Ising model on the triangular lattice, with J₁, J₂, J₅ and J₆

The infinite triangular lattice consists of the integer points (x, y), with metric R² = x² + xy + y². Each site has a spin σ = ±1, and H = Σ J σᵢσⱼ, counting each pair once, with couplings labelled by symmetry class.

class | R² | example | pairs per site
1 | 1 | (0,0) to (1,0) | 3
2 | 3 | (0,0) to (1,1) | 3
5 | 9 | (0,0) to (3,0) | 3
6 | 12 | (0,0) to (2,2) | 3

Bound the ground-state energy per site, E₀, for (J₁, J₂, J₅, J₆) = (4, −1, 1, 1), (−6, 1, 1, 1), (3, −3, −1, 3), (5, 1, 1, 1), (−6, 6, −1, 4), (12, 6, −1, 2), (−10, 7, −8, 5) and (10, 4, −4, −1).

With spatial averages C = ⟨σᵢσⱼ⟩, the energy per site is E = 3J₁C₁ + 3J₂C₂ + 3J₅C₅ + 3J₆C₆. An inequality that holds in every state of a small cluster can be averaged over all the cluster's symmetry images. That makes it a linear constraint on these moments in any configuration, periodic or not. Below, a, b, c, … are the values on a cluster's sites, in order, and brackets give the classes of their pairs. Each step adds a constraint that the last optimum violates, and minimizes E again. The steps were picked from a wider search, with the final certificate known.

For (4, −1, 1, 1), E = 12C₁ − 3C₂ + 3C₅ + 3C₆. Term by term, E ≥ −21 at the moments (C₁, C₂, C₅, C₆) = (−1, 1, −1, −1).
On the equilateral triangle a (0,0), b (1,0), c (0,1) [all pairs in class 1], ⟨(a+b+c)²⟩ = 3 + 6C₁ ≥ 1, as the sum is odd, so L₁ = 1 + 3C₁ ≥ 0. It was −2 at the last optimum; now linear programming gives E ≥ −13 at (−1/3, 1, −1, −1).
On the triangle a (0,0), b (3,0), c (1,1) [ac, bc in class 2; ab in 5], (a+b−c)² ≥ 1 gives L₂ = 1 − 2C₂ + C₅ ≥ 0. It was −2; now E ≥ −10 at (−1/3, 0, −1, −1).
On (2,−2), (−2,0), (0,2) [all pairs in class 6], (a+b+c)² ≥ 1 gives L₃ = 1 + 3C₆ ≥ 0. It was −2; now E ≥ −8 at (−1/3, 0, −1, −1/3).
On (0,0), (3,0), (0,3) [all pairs in class 5], (a+b+c)² ≥ 1 gives L₄ = 1 + 3C₅ ≥ 0. It was −2; now E ≥ −7 at (−1/3, 1/3, −1/3, −1/3).
The certificate is E + 7 = 4L₁ + (3/2)L₂ + L₃ + (1/2)L₄, in which no term is negative. From above, a search of periodic cells suggests σ = −1 only where x − y ≡ 0, 1 mod 4 (4-site cell). Per cell 8 of 12, 4 of 12, 8 of 12 and 8 of 12 pairs are antiparallel, which matches the optimum, so E₀ = −7.
Relative to the ordering energy (a uniformly random configuration’s energy minus this one’s), 7, the gap went 200%, 86%, 43%, 14%, 0, and dropping one constraint reopens it to 114% (L₁), 29% (L₂), 29% (L₃) or 14% (L₄). The simpler choice of σ = −1 only where y ≡ 0 mod 2 (2-site cell) has moments (−1/3, −1/3, −1/3, 1), so the certificate's nonzero terms are L₂ = 4/3 and L₃ = 4, and it lies (3/2)·(4/3) + 4 = 6 above the lower bound.

For (−6, 1, 1, 1), E = −18C₁ + 3C₂ + 3C₅ + 3C₆. With L₁ to L₄, E ≥ −23 at (1, −1, −1/3, −1/3).
On (0,0), (1,0), (1,1) [ab, bc in 1; ac in 2], (a−b+c)² ≥ 1 gives L₅ = 1 − 2C₁ + C₂ ≥ 0. It was −2; now E ≥ −13 at (1, 1, 1, −1/3).
On (0,0), (1,1), (2,2) [ab, bc in 2; ac in 6], (a−b+c)² ≥ 1 gives L₆ = 1 − 2C₂ + C₆ ≥ 0. It was −4/3, but (2/3, 1/3, −1/3, −1/3) still reaches −13.
On the straight row a (2,0), b (−1,0), c (0,0), d (1,0) [bc, cd, da in 1; ab in 5], one of a ≠ b, b = c, c = d, d = a must fail. Their failure rates obey (1 + C₅)/2 + 3(1 − C₁)/2 ≥ 1, or L₇ = 2 − 3C₁ + C₅ ≥ 0. It was −1/3; now E ≥ −12 at (2/3, 1/3, 0, −1/3).
The certificate is E + 12 = (3/4)L₃ + (9/2)L₅ + (3/4)L₆ + 3L₇. Take σ = −1 only where y ≡ 0, 1, 2, 3 mod 8 (8-site cell). Per cell 4 of 24, 8 of 24, 12 of 24 and 16 of 24 pairs are antiparallel, which matches the optimum, so E₀ = −12.
Relative to the ordering energy, 12, the gap went 92%, 8.3%, 8.3%, 0, and dropping one constraint reopens it to 8.3% (L₃), 58% (L₅), 8.3% (L₆) or 8.3% (L₇). For general couplings the multipliers are (J₁ + 2J₂ + 3J₅ + 4J₆)/4 on L₃, (−3J₁ − 9J₅)/2 on L₅, (−3J₁ − 6J₂ − 9J₅)/4 on L₆ and 3J₅ on L₇. Varying J₅ alone, the proof holds for 0 ≤ J₅ ≤ 4/3. Below 0 the structure is beaten by σ = +1 everywhere, with moments (1, 1, 1, 1). Above 4/3 it is beaten by σ = −1 only where y ≡ 0, 1, 2 mod 6 (6-site cell), with moments (5/9, 1/9, −1/3, −1/3).

For (3, −3, −1, 3), E = 9C₁ − 9C₂ − 3C₅ + 9C₆. With L₁ to L₇, E ≥ −12 at (−1/3, 1/3, 1, −1/3).
On (−2,0), (1,0), (0,2) [bc in 2; ab in 5; ac in 6], (a−b+c)² ≥ 1 gives L₈ = 1 − C₂ − C₅ + C₆ ≥ 0. It was −2/3; now E ≥ −10 at (−1/3, 1/3, 1/3, −1/3).
On a (1,−2), b (0,0), c (3,0), d (1,1), e (−1,2) [ab, bd, be, cd, de in 2; ad, bc in 5; ac, ae, ce in 6], ⟨(a−b+c−d+e)²⟩ = 5 − 6C₂ − 4C₅ + 6C₆ ≥ 1, so L₉ = 2 − 3C₂ − 2C₅ + 3C₆ ≥ 0. It was −2/3; now E ≥ −9 at (−1/3, 1/3, 0, −1/3).
The certificate is E + 9 = 3L₁ + (3/4)L₃ + (9/4)L₆ + (3/2)L₉. Take σ = −1 only where 7x − y ≡ 0, 1, 3, 5, 7, 9, 11, 14, 16, 18, 20, 22 mod 24 (24-site cell). Per cell 48 of 72, 24 of 72, 36 of 72 and 48 of 72 pairs are antiparallel, which matches the optimum, so E₀ = −9.
Relative to the ordering energy, 9, the gap went 33%, 11%, 0, and dropping one constraint reopens it to 67% (L₁), 11% (L₃), 4.8% (L₆) or 11% (L₉). For general couplings the multipliers are J₁ on L₁, (2J₂ + 3J₅ + 4J₆)/4 on L₃, (9J₅ − 6J₂)/4 on L₆ and −3J₅/2 on L₉. Varying J₆ alone, the proof holds for J₆ ≥ 9/4. Below 9/4 the structure is beaten by σ = +1 only where x − y ≡ 0 mod 3 (3-site √3×√3 cell), with moments (−1/3, 1, 1, 1).

For (5, 1, 1, 1), E = 15C₁ + 3C₂ + 3C₅ + 3C₆. With L₁ to L₉, E ≥ −10 at (−1/3, −1, −1/3, −1/3).
On (2,0), (0,1), (1,2) [all pairs in class 2], (a+b+c)² ≥ 1 gives L₁₀ = 1 + 3C₂ ≥ 0. It was −2; now E ≥ −8 at (−1/3, −1/3, −1/3, −1/3).
On a (2,−1), b (0,0), c (3,0), d (2,2), e (0,3) [ab, ac, cd, de in 2; ad, bc, be, ce in 5; ae, bd in 6], ⟨(a+b+c+d+e)²⟩ = 5 + 8C₂ + 8C₅ + 4C₆ ≥ 1, so L₁₁ = 1 + 2C₂ + 2C₅ + C₆ ≥ 0. It was −2/3; now E ≥ −7 at (−1/3, −1/3, 0, −1/3).
The certificate is E + 7 = 5L₁ + (1/2)L₃ + (3/2)L₁₁. Take σ = −1 only where 3x − y ≡ 0, 1, 3, 6 mod 8 (8-site cell). Per cell 16 of 24, 12 of 24, 16 of 24 and 16 of 24 pairs are antiparallel, and the moments are (−1/3, 0, −1/3, −1/3), so E₀ = −7.
Relative to the ordering energy, 7, the gap went 43%, 14%, 0, and dropping one constraint reopens it to 143% (L₁), 11% (L₃) or 14% (L₁₁). The simpler choice of σ = −1 only where x − y ≡ 0, 1 mod 4 (4-site cell) has moments (−1/3, 1/3, −1/3, −1/3), so the certificate's nonzero term is L₁₁ = 2/3, and it lies (3/2)·(2/3) = 1 above the lower bound.

For (−6, 6, −1, 4), E = −18C₁ + 18C₂ − 3C₅ + 12C₆. With L₁ to L₁₁, E ≥ −19 at (1/3, −1/3, 1, −1/3).
On a (1,−1), b (−1,0), c (1,0), d (2,0), e (0,1), f (0,2) [ac, cd, ce, ef in 1; ab, ad, ae, be, cf, de in 2; bc, df in a further class 3, with R² = 4; af, bf in a further class 4, with R² = 7; bd in 5], ⟨(b+2c+f−a−2d−e)²⟩ = 12 − 18C₁ + 10C₂ − 4C₅, so L₁₂ = 6 − 9C₁ + 5C₂ − 2C₅ ≥ 0. It was −2/3; now E ≥ −18 at (1/3, −1/3, 2/3, −1/3).
On a (0,0), b (1,0), c (2,0), d (3,0), e (0,1), f (1,1), g (1,2) [ab, ae, bc, be, bf, cd, cf, ef, fg in 1; af, ce, cg, df, eg in 2; ac, bd, bg, dg in 3; ag, de in 4; ad in 5], ⟨(a−b+c−d+e−f+g)²⟩ = 7 − 10C₁ + 6C₂ − 2C₅ ≥ 1, so L₁₃ = 3 − 5C₁ + 3C₂ − C₅ ≥ 0. It was −1/3; now E ≥ −17 at (1/3, −1/3, 1/3, −1/3).
The certificate is E + 17 = 4L₃ + (3/2)L₅ + (5/2)L₁₀ + 3L₁₃. Take σ = −1 only where y ≡ 0, 1 mod 4 (4-site cell). Per cell 4 of 12, 8 of 12, 4 of 12 and 8 of 12 pairs are antiparallel, which matches the optimum, so E₀ = −17.
Relative to the ordering energy, 17, the gap went 12%, 5.9%, 0, and dropping one constraint reopens it to 34% (L₃), 1.2% (L₅), 27% (L₁₀) or 5.9% (L₁₃). As C₅ = 1/3 + (5/2)L₅ + (1/6)L₁₀ − L₁₃, any configuration within ε of E₀ has 1/3 − (1/3)ε ≤ C₅ ≤ 1/3 + (5/3)ε.

For (12, 6, −1, 2), E = 36C₁ + 18C₂ − 3C₅ + 6C₆. With L₁ to L₁₃, E ≥ −23 at (−1/3, −1/3, 1, −1/3).
On a (1,−1), b (−1,0), c (0,0), d (1,0), e (2,0), f (0,1) [ac, ad, bc, cd, cf, de, df in 1; ab, ae, af, bf, ef in 2; bd, ce in 3; be in 5], ⟨(a−b+c+2d+2e+f)²⟩ = 12 + 22C₁ + 6C₂ − 4C₅, so L₁₄ = 6 + 11C₁ + 3C₂ − 2C₅ ≥ 0. It was −2/3; now E ≥ −22 at (−1/3, −1/3, 2/3, −1/3).
On (−2,0), (0,0), (0,2) [ab, bc in 3; ac in 6], (a−b+c)² ≥ 1 gives 1 + C₆ − 2C₃ ≥ 0. On the centred hexagon a (1,0), b (2,0), c (0,1), d (1,1), e (2,1), f (0,2), g (1,2) [ab, ac, ad, bd, be, cd, cf, de, df, dg, eg, fg in 1; ae, af, bc, bg, cg, ef in 2; ag, bf, ce in 3], ⟨(a+b+c+d+e+f+g)²⟩ = 7 + 24C₁ + 12C₂ + 6C₃ ≥ 1, so 1 + 4C₁ + 2C₂ + C₃ ≥ 0. Adding these two with weights 1 and 2 cancels C₃ and leaves L₁₅ = 3 + 8C₁ + 4C₂ + C₆ ≥ 0. It was −4/3; now E ≥ −17 at (−1/6, −1/3, 1, −1/3).
On (0,0), (1,0), (3,0) [ab in 1; bc in 3; ac in 5], (a+b−c)² ≥ 1 gives 1 + C₁ − C₅ − C₃ ≥ 0. On the centred hexagon a (1,0), b (2,0), c (0,1), d (1,1), e (2,1), f (0,2), g (1,2) [ab, ac, ad, bd, be, cd, cf, de, df, dg, eg, fg in 1; ae, af, bc, bg, cg, ef in 2; ag, bf, ce in 3], ⟨(a+b+c+d+e+f+g)²⟩ = 7 + 24C₁ + 12C₂ + 6C₃ ≥ 1, so 1 + 4C₁ + 2C₂ + C₃ ≥ 0. Adding these two cancels C₃ and leaves L₁₆ = 2 + 5C₁ + 2C₂ − C₅ ≥ 0. It was −1/2; now E ≥ −31/2 at (−1/6, −1/3, 1/2, −1/3).
The certificate is E + 31/2 = (9/8)L₃ + (1/2)L₁₀ + (21/8)L₁₅ + 3L₁₆. Take σ = −1 only at (0,−2), (1,−2), (0,0), (1,0), (1,1), (0,3), (1,3), (0,5), with periods (2,0), (−4,8) (16-site cell). Per cell 28 of 48, 32 of 48, 12 of 48 and 32 of 48 pairs are antiparallel, which matches the optimum, so E₀ = −31/2.
Relative to the ordering energy, 31/2, the gap went 48%, 42%, 9.7%, 0, and dropping one constraint reopens it to 5.1% (L₃), 3.8% (L₁₀), 14% (L₁₅) or 9.7% (L₁₆). As C₁ = −1/6 − (1/24)L₃ − (1/6)L₁₀ + (1/8)L₁₅, any configuration within ε of E₀ has −1/6 − (1/3)ε ≤ C₁ ≤ −1/6 + (1/21)ε.

For (−10, 7, −8, 5), E = −30C₁ + 21C₂ − 24C₅ + 15C₆. With L₁ to L₁₆, E ≥ −42 at (1/5, −1/3, 1, −1/3).
On a (0,−1), b (0,0), c (1,0), d (1,1), e (2,1) [ab, bc, cd, de in 1; ac, bd, ce in 2; ad, be in 4; ae in 6], ⟨(a−b+c−d+e)²⟩ = 5 − 8C₁ + 6C₂ + 2C₆ − 4C₄ ≥ 1, so 2 − 4C₁ + 3C₂ + C₆ − 2C₄ ≥ 0. On a (1,−2), b (0,0), c (3,0), d (0,1), e (1,1) [bd, de in 1; ab, be, ce in 2; ad, cd in 4; ae, bc in 5; ac in 6], ⟨(a−b+c+d−e)²⟩ = 5 − 4C₁ − 2C₂ − 4C₅ + 2C₆ + 4C₄ ≥ 1, so 2 − 2C₁ − C₂ − 2C₅ + C₆ + 2C₄ ≥ 0. Adding these two cancels C₄ and leaves 4 − 6C₁ + 2C₂ − 2C₅ + 2C₆ ≥ 0, or L₁₇ = 2 − 3C₁ + C₂ − C₅ + C₆ ≥ 0. It was −4/15; now E ≥ −118/3 at (1/9, −1/3, 1, −1/3).
The certificate is E + 118/3 = (5/3)L₃ + (11/3)L₁₀ + 10L₁₇ + 14(1 − C₅). Take σ = −1 only where y ≡ 0 mod 3 (3-site cell). Per cell 4 of 9, 6 of 9, 0 of 9 and 6 of 9 pairs are antiparallel, which matches the optimum, so E₀ = −118/3.
Relative to the ordering energy, 118/3, the gap went 6.8%, 0, and dropping one constraint reopens it to 6.8% (L₁₀) or 6.8% (L₁₇). Dropping just L₃ costs nothing. For general couplings the multipliers are (J₁ + 3J₆)/3 on L₃, (J₁ + 3J₂)/3 on L₁₀, −J₁ on L₁₇ and J₁ − 3J₅ on (1 − C₅). Varying J₂ alone, the proof holds for J₂ ≥ 10/3.

For (10, 4, −4, −1), E = 30C₁ + 12C₂ − 12C₅ − 3C₆. With L₁ to L₁₇, E ≥ −21 at (−1/3, 1/3, 1, 1).
On the sites of L₈, (b+c−a)² ≥ 1 gives L₁₈ = 1 + C₂ − C₅ − C₆ ≥ 0. It was −2/3; now E ≥ −19 at (−1/3, 1/3, 1, 1/3).
On a (0,−1), b (1,−1), c (2,−1), d (−1,0), e (0,0), f (1,0), g (2,0), k (−1,1), l (0,1), m (1,1), o (−1,2), p (0,2), add these lines, whose means follow the arrows:
  4(ae + cf + de + fg + lo + lp) + 2(ad + be + bf + cg + ef + ek + el + fl + fm + kl + lm + op) + ab + bc + dk + gm + ko + mp → 54C₁
  2(bl + em + fk) + af + ak + bd + bg + ce + cm + dl + eo + fp + gl + kp + mo → 18C₂
  −6(ap + co + dg) → −18C₅
  2(ac + bk + bm + do + gp + km) − 2(al + cl + df + eg + ep + fo) → 0, in class 3
  am + bo + bp + ck + dm + gk − (ag + ao + cd + cp + dp + go) → 0, in class 4
Over 2¹² states the least sum is −26, so L₁₉ = 13 + 27C₁ + 9C₂ − 9C₅ ≥ 0. It was −2; now E ≥ −17 at (−1/3, 1/9, 5/9, 5/9).
The certificate is E + 17 = L₁ + 3L₁₈ + L₁₉. Take σ = +1 only at (0,0), (2,0), (0,1), (1,2), with periods (3,0), (0,3) (9-site 3×3 cell). Per cell 18 of 27, 6 of 27, 0 of 27 and 6 of 27 pairs are antiparallel, and the moments are (−1/3, 5/9, 1, 5/9), so E₀ = −17.
Relative to the ordering energy, 17, the gap went 24%, 12%, 0, and dropping one constraint reopens it to 2.6% (L₁), 18% (L₁₈) or 12% (L₁₉). The simpler choice of σ = −1 only where y ≡ 0 mod 2 (2-site cell) has moments (−1/3, −1/3, −1/3, 1), so the certificate's nonzero term is L₁₉ = 4, and it lies 4 above the lower bound.

The searches whose results were kept took 2 s.